Thermal correlation of the spin-½ XXZ model on the comb at T = 4

The infinite comb has sites A and B in each cell (x). The bonds are A–A(1), A–B and their translates, where a bare letter means cell 0. Each site has Pauli matrices X, Y, Z, and H is the sum of XᵢXⱼ + YᵢYⱼ + (1/2) ZᵢZⱼ over bonds. Bound ⟨X₁X₂⟩, where spin 1 is on A and spin 2 is on A(1), in any equilibrium state at temperature T = 4 that has all of H's symmetries.

Bounds are rounded outwards (lower ones down, upper ones up), unless marked "about". Gaps come from the printed numbers.

In equilibrium no local operator a can lower the free energy, which gives the energy–entropy balance ⟨a†[H,a]⟩/T ≥ ⟨a†a⟩ ln(⟨a†a⟩/⟨aa†⟩). The right side is convex, and so at least its tangent (1 + t)⟨a†a⟩ − c⟨aa†⟩ whenever c ≥ eᵗ.

Number the nearby sites 3 = A(−1), 4 = B, 5 = A(2), 6 = B(1). Then [H, X₁] = −2iZ₁Y₂ − 2iZ₁Y₃ + iY₁Z₂ + iY₁Z₃ − 2iZ₁Y₄ + iY₁Z₄ and [H, Z₁] = −2iY₁X₂ − 2iY₁X₃ + 2iX₁Y₂ + 2iX₁Y₃ − 2iY₁X₄ + 2iX₁Y₄, and so on. Symmetry, with complex conjugation, reduces the averages needed below to m₁ = ⟨X₁X₂⟩, m₂ = ⟨Z₁Z₂⟩, m₃ = ⟨X₁X₄⟩, m₄ = ⟨Z₁Z₄⟩, m₅ = ⟨X₂X₃⟩, m₆ = ⟨X₂X₄⟩, m₇ = ⟨Z₂Z₃⟩ and m₈ = ⟨Z₂Z₄⟩. Each inequality is scaled to whole numbers.

For a lower bound:
a = X₂ − X₁ − iY₁Z₂ + iZ₁Y₂ has ⟨a†a⟩ = 4 − 8m₁ − 4m₂, ⟨aa†⟩ = 4 + 4m₂ and ⟨a†[H,a]⟩ = 12 − 40m₁ − 16m₂ − 16m₃ − 4m₄ + 16m₅ + 16m₆ + 4m₇ + 4m₈, and with t = 2, c = 15/2 gives 21 + 14m₁ + 38m₂ − 4m₃ − m₄ + 4m₅ + 4m₆ + m₇ + m₈ ≥ 0.
a = Z₂ − iX₁Y₂ + iY₁X₂ − Z₁ has ⟨a†a⟩ = 4 − 8m₁ − 4m₂, ⟨aa†⟩ = 4 + 8m₁ − 4m₂ and ⟨a†[H,a]⟩ = 16 − 48m₁ − 20m₂ − 16m₃ − 4m₄ + 16m₅ + 16m₆ + 4m₇ + 4m₈, and with t = 2, c = 15/2 gives 22 + 72m₁ − 23m₂ − 4m₃ − m₄ + 4m₅ + 4m₆ + m₇ + m₈ ≥ 0.
The positive operator (1 + Z₂Z₄)(1 + Z₁Z₄) gives 1 + m₂ + m₄ + m₈ ≥ 0.
The positive operator (1 − X₂X₄)(1 − Y₂Y₄) gives 1 − 2m₆ − m₈ ≥ 0.
The positive operator (1 − X₂X₃)(1 − Y₂Y₃) gives 1 − 2m₅ − m₇ ≥ 0.
Added with weights 4, 7, 10, 21, 10, these make 279 + 560m₁ + m₂ − 44m₃ − m₄ + 24m₅ + 2m₆ + m₇ ≥ 0. As no m exceeds 1 in size, m₁ ≥ −22/35, about −0.629.

For an upper bound:
a = X₂ − X₁ + iY₁Z₂ − iZ₁Y₂ has ⟨a†a⟩ = 4 + 4m₂, ⟨aa†⟩ = 4 − 8m₁ − 4m₂ and ⟨a†[H,a]⟩ = −12 − 16m₁ − 16m₂ − 16m₃ − 4m₄ − 4m₇ − 4m₈, and with t = 1/2, c = 5/3 gives −7 − 52m₁ − 50m₂ − 12m₃ − 3m₄ − 3m₇ − 3m₈ ≥ 0.
a = Z₂ + iX₁Y₂ − iY₁X₂ − Z₁ has ⟨a†a⟩ = 4 + 8m₁ − 4m₂, ⟨aa†⟩ = 4 − 8m₁ − 4m₂ and ⟨a†[H,a]⟩ = −16 − 48m₁ + 12m₂ − 16m₃ − 4m₄ − 16m₅ − 16m₆ + 4m₇ + 4m₈, and with t = 1/2, c = 5/3 gives −10 − 112m₁ + 7m₂ − 12m₃ − 3m₄ − 12m₅ − 12m₆ + 3m₇ + 3m₈ ≥ 0.
The positive operator (1 − Z₂Z₄)(1 + Z₁Z₄) gives 1 − m₂ + m₄ − m₈ ≥ 0.
The positive operator (1 + X₂X₄)(1 + X₁X₄) gives 1 + m₁ + m₃ + m₆ ≥ 0.
The positive operator (1 + X₂X₃)(1 + Y₂Y₃) gives 1 + 2m₅ − m₇ ≥ 0.
Added with weights 1, 10, 27, 116, 27, these make 63 − 1056m₁ − 7m₂ − 16m₃ − 6m₄ − 66m₅ − 4m₆ ≥ 0. As no m exceeds 1 in size, m₁ ≤ 27/176, about 0.153.

Imposing this for every a on k connected sites, at 12 equally spaced t up to ±1.375, with stationarity and positive density matrices on k + 1 sites, is a semidefinite program. Gaps are relative to the size of a 14-site cluster's uncertified −0.24.
k | shapes of k sites | unknown averages | m₁ ≥ | m₁ ≤ | gap | time
1 | 2 | 4 | −1.000 | 0.504 | 627% | 0.4 s
2 | 2 | 8 | −0.558 | −0.034 | 218% | 0.2 s
3 | 2 | 51 | −0.410 | −0.111 | 125% | 2 s

At k = 3, the range is [−0.698, 0.696] without the balance inequalities, [−0.686, −0.082] with only the negative t, [−0.410, −0.097] with only the positive t, and [−0.435, −0.108] with four t up to ±1.125. Leaving out stationarity gives [−0.411, −0.110]. At other temperatures, with the t spaced to suit, it is [−0.074, −0.054] at T = 16, [−0.173, −0.090] at T = 8, [−0.665, −0.085] at T = 2 and [−0.677, −0.076] at T = 1.